Young-diagram inequalities for the SU(3) trimerized chain

For each n ∈ ℤ, the sites aₙ, bₙ and cₙ have three states (colours), P swaps two sites, and

H = Σₙ [P(aₙ, bₙ) + P(bₙ, cₙ) + 2 P(cₙ, aₙ₊₁)].

Bound the ground-state energy per cell, e, in exact rationals.

Bounds and percentage ranges are rounded outwards (lower ends down, upper ends up), but values after ≈ are rounded to the nearest. The gap and percentages come from the printed bounds.

Averaged over n, let x = ⟨P(aₙ, bₙ) + P(bₙ, cₙ)⟩/2 and y = ⟨P(cₙ, aₙ₊₁)⟩, so that e = 2x + 2y. A block here is two groups of sites, with one coupling inside each and one between them. The sum P(A) of all swaps in a group equals Σ(column − row) over the boxes of its Young diagram, which has at most three rows and is written by row lengths. The swaps across are P(A; B) = P(A ∪ B) − P(A) − P(B), and α⊗β → γ gives the diagrams of A, B and A ∪ B. A block's lowest level, averaged over its images under the lattice's symmetries, is a linear inequality on the means, and a linear program combines these.

Single bonds give x ≥ −1 and y ≥ −1, so e ≥ −2 − 2 = −4. Such blocks of three, four, five or six gain nothing in x and y alone.

Bring in the uncoupled p = ⟨P(bₙ, aₙ₊₁) + P(cₙ, bₙ₊₁)⟩/2, which must cancel in the end:
- 2P(b₁, a₂; c₁) − P(b₁, a₂) is least for [11]⊗[1] → [111], at 2(−3 + 1) − (−1) = −3, tied with [2]⊗[1] → [21], so 2x + 2y − p ≥ −3.
- P(b₁, b₂; c₁, a₂) is least for [11]⊗[2] → [211], at −2 + 1 − 1 = −2, tied with [2]⊗[11] → [211] and [2]⊗[2] → [22], so x + p ≥ −1.
Then e = (2/3)(2x + 2y − p) + (2/3)(x + p) + (2/3)y ≥ −2 − 2/3 − 2/3 = −10/3 ≈ −3.3333. An optimal point is x = −2/3, y = −1, p = −1/3.

All two-group blocks of up to six among seven consecutive sites (ordered a₁, b₁, c₁, a₂, …), with 12 unknowns, stay at −10/3. The uncoupled p was picked with hindsight, by trying subsets of the means in this program's certificate.

From above, take products of antisymmetrized blocks. A swap is −1 inside one, and between blocks its mean is the chance of equal colours. Periods of 1, 2, 3 and 4 cells were searched.
- Single sites, repeated every cell: give colour 1 to a₁, colour 2 to b₁ and colour 3 to c₁. Then x = 0 and y = 0, so e ≤ 0.
- Pairs, repeated every cell: antisymmetrize c₁a₂ in colours {1, 2}; give colour 3 to b₁. Then x = 0 and y = −1, so e ≤ −2.
- Up to three sites, repeated every cell: antisymmetrize b₁c₁a₂ in a singlet. Then x = (1/3 − 1)/2 = −1/3 and y = −1, so e ≤ −8/3 ≈ −2.6667.

Numerically, weighted clusters of 9 sites certify e ≥ −3.059 (0.7 s for the best cluster tried), and a matrix-product state of bond dimension 32 certifies e ≤ −2.975 (2 s). The gap between the rational bounds −10/3 and −8/3 is 0.667, about 15% of the best upper bound's depth below the infinite-temperature energy of 4/3. By the numerical bounds, the rational lower bound's own error is 41 to 54% of that gap.

The matrix-product state has x = −0.5595, y = −0.9283 and p = −0.1966 (uncertified). Its excess over −10/3 is the sum of each inequality's slack times its multiplier:

inequality | slack | multiplier | product
2x + 2y − p ≥ −3 | 0.2210 | 2/3 | 0.1473
x + p ≥ −1 | 0.2439 | 2/3 | 0.1626
y ≥ −1 | 0.0717 | 2/3 | 0.0478

These products, from the rounded means, add up to 0.3577.